Building the Kantorovich potential of three electrons on 10 sites of a face-centred cubic lattice

A finite lattice model has three electrons, at most one per site. With coordinates in units of 1/√2, the sites are A (1,0,0), B (2,1,0), C (1,2,0), D (1,1,1), E (3,1,1), F (2,2,1), G (1,0,2), H (0,1,2), J (2,1,2), K (1,1,3). The Coulomb pair energy 60/r is rounded to w = 60, 42, 35, 30, 27 at squared distances r² = 1, 2, 3, 4, 5. The mean occupations are ρ = A 0.2, B 0.3, C 0.2, D 0.7, E 0.2, F 0.4, G 0.3, H 0.2, J 0.4, K 0.1. A plan is a mixture of configurations (lists of occupied sites) with these means, and V is the least mean repulsion of any plan. No quantum state with these occupations has less.

The pair energies are
   B  C  D  E  F  G  H  J  K
A 60 42 60 35 35 42 35 35 27
B    60 60 60 60 35 30 42 27
C       60 35 60 30 35 35 27
D          42 60 60 60 60 42
E             60 35 27 60 30
F                35 35 60 35
G                   60 60 60
H                      42 60
J                         60

Given any potential u on the sites, call a configuration's repulsion minus its sum of u its net energy. If c is the lowest of the 120 net energies, averaging gives V ≥ c + Σ u_i ρ_i. Start from the Hartree potential Σ_{j≠i} w_ij ρ_j, rounded: u = A 126, B 138, C 132, D 133, E 128, F 136, G 130, H 125, J 137, K 122. The lowest are CEG, CEK, with c = 100 − 132 − 128 − 130 = −290, so V ≥ −290 + 397.1 = 107.1.

If every lowest configuration has at most k electrons in a set S, but ρ(S) > k, raising u on S by δ gains δ(ρ(S) − k), until a fuller configuration ties. Each step scans many sets for an S with a large gain. It lists the configurations that are lowest, then one that ties with them soonest and its present net energy.
1. S = D has ρ = 0.7 but gets none from CEG, CEK. DEK has 1 there, at 114 − 133 − 128 − 122 = −269, so δ = 21. Now u = (126, 138, 132, 154, 128, 136, 130, 125, 137, 122), c = −290, V ≥ 121.8.
2. S = DFGJ has ρ = 1.8 but gets at most 1 from CEG, CEK, DEK. AFG has 2 there, at 112 − 126 − 136 − 130 = −280, so δ = 10. Now u = (126, 138, 132, 164, 128, 146, 140, 125, 147, 122), c = −300, V ≥ 129.8.
3. S = BCDFJ has ρ = 2 but gets 1 from AFG, CEG, DEK. BHJ has 2 there, at 114 − 138 − 125 − 147 = −296, so δ = 4. Now u = (126, 142, 136, 168, 128, 150, 140, 125, 151, 122), c = −304, V ≥ 133.8.
4. S = ABCDEFH has ρ = 2.2 but gets 2 from AFG, BHJ, CEG, DEK. AFH has 3 there, at 105 − 126 − 150 − 125 = −296, so δ = 8. Now u = (134, 150, 144, 176, 136, 158, 140, 133, 151, 122), c = −320, V ≥ 135.4.
5. S = ABDEFJ has ρ = 2.2 but gets at most 2 from AFG, AFH, BHJ, CEG, DEK. BDJ has 3 there, at 162 − 150 − 176 − 151 = −315, so δ = 5. Now u = (139, 155, 144, 181, 141, 163, 140, 133, 156, 122), c = −330, V ≥ 136.4.
6. S = CDGH has ρ = 1.4 but gets 1 from AFG, AFH, BDJ, BHJ, DEK. CDE has 2 there, at 137 − 144 − 181 − 141 = −329, so δ = 1. Now u = (139, 155, 145, 182, 141, 163, 141, 134, 156, 122), c = −331, V ≥ 136.8.
7. S = ACDGHJK has ρ = 2.1 but gets 2 from AFG, AFH, BDJ, BHJ, CDE, DEK, DFG. ACJ has 3 there, at 112 − 139 − 145 − 156 = −328, so δ = 3. Now u = (142, 155, 148, 185, 141, 163, 144, 137, 159, 125), c = −337, V ≥ 137.1.

The lowest configurations can now be mixed into ρ, and such a plan attains the bound:
probability | configuration | repulsion | sum of u
0.3 | DFG | 60 + 60 + 35 = 155 | 492
0.2 | BDJ | 60 + 42 + 60 = 162 | 499
0.1 | ACJ | 42 + 35 + 35 = 112 | 449
0.1 | AFH | 35 + 35 + 35 = 105 | 442
0.1 | BHJ | 30 + 42 + 42 = 114 | 451
0.1 | CDE | 60 + 35 + 42 = 137 | 474
0.1 | DEK | 42 + 42 + 30 = 114 | 451
Hence V = 0.3·155 + 0.2·162 + 0.1·112 + 0.1·105 + 0.1·114 + 0.1·137 + 0.1·114 = 137.1, which is 61.34 below the mean field, Σ_{i<j} w_ij ρ_i ρ_j = 198.44. Relative to that 61.34, the gap was 49% initially, 12% after step 2, 2.8% after step 4 and 0.49% after step 6.

A state with this density exceeds V by its mean net energy above c. The next configurations are BDK (1 above), DFK (1 above), ADF (2 above), AFJ (3 above), DEH (3 above) and AFK (4 above), which ties with two others. So any state with this density, quantum or classical, whose repulsion is at most 137.2 has at least 90% of its probability on the nine lowest ones.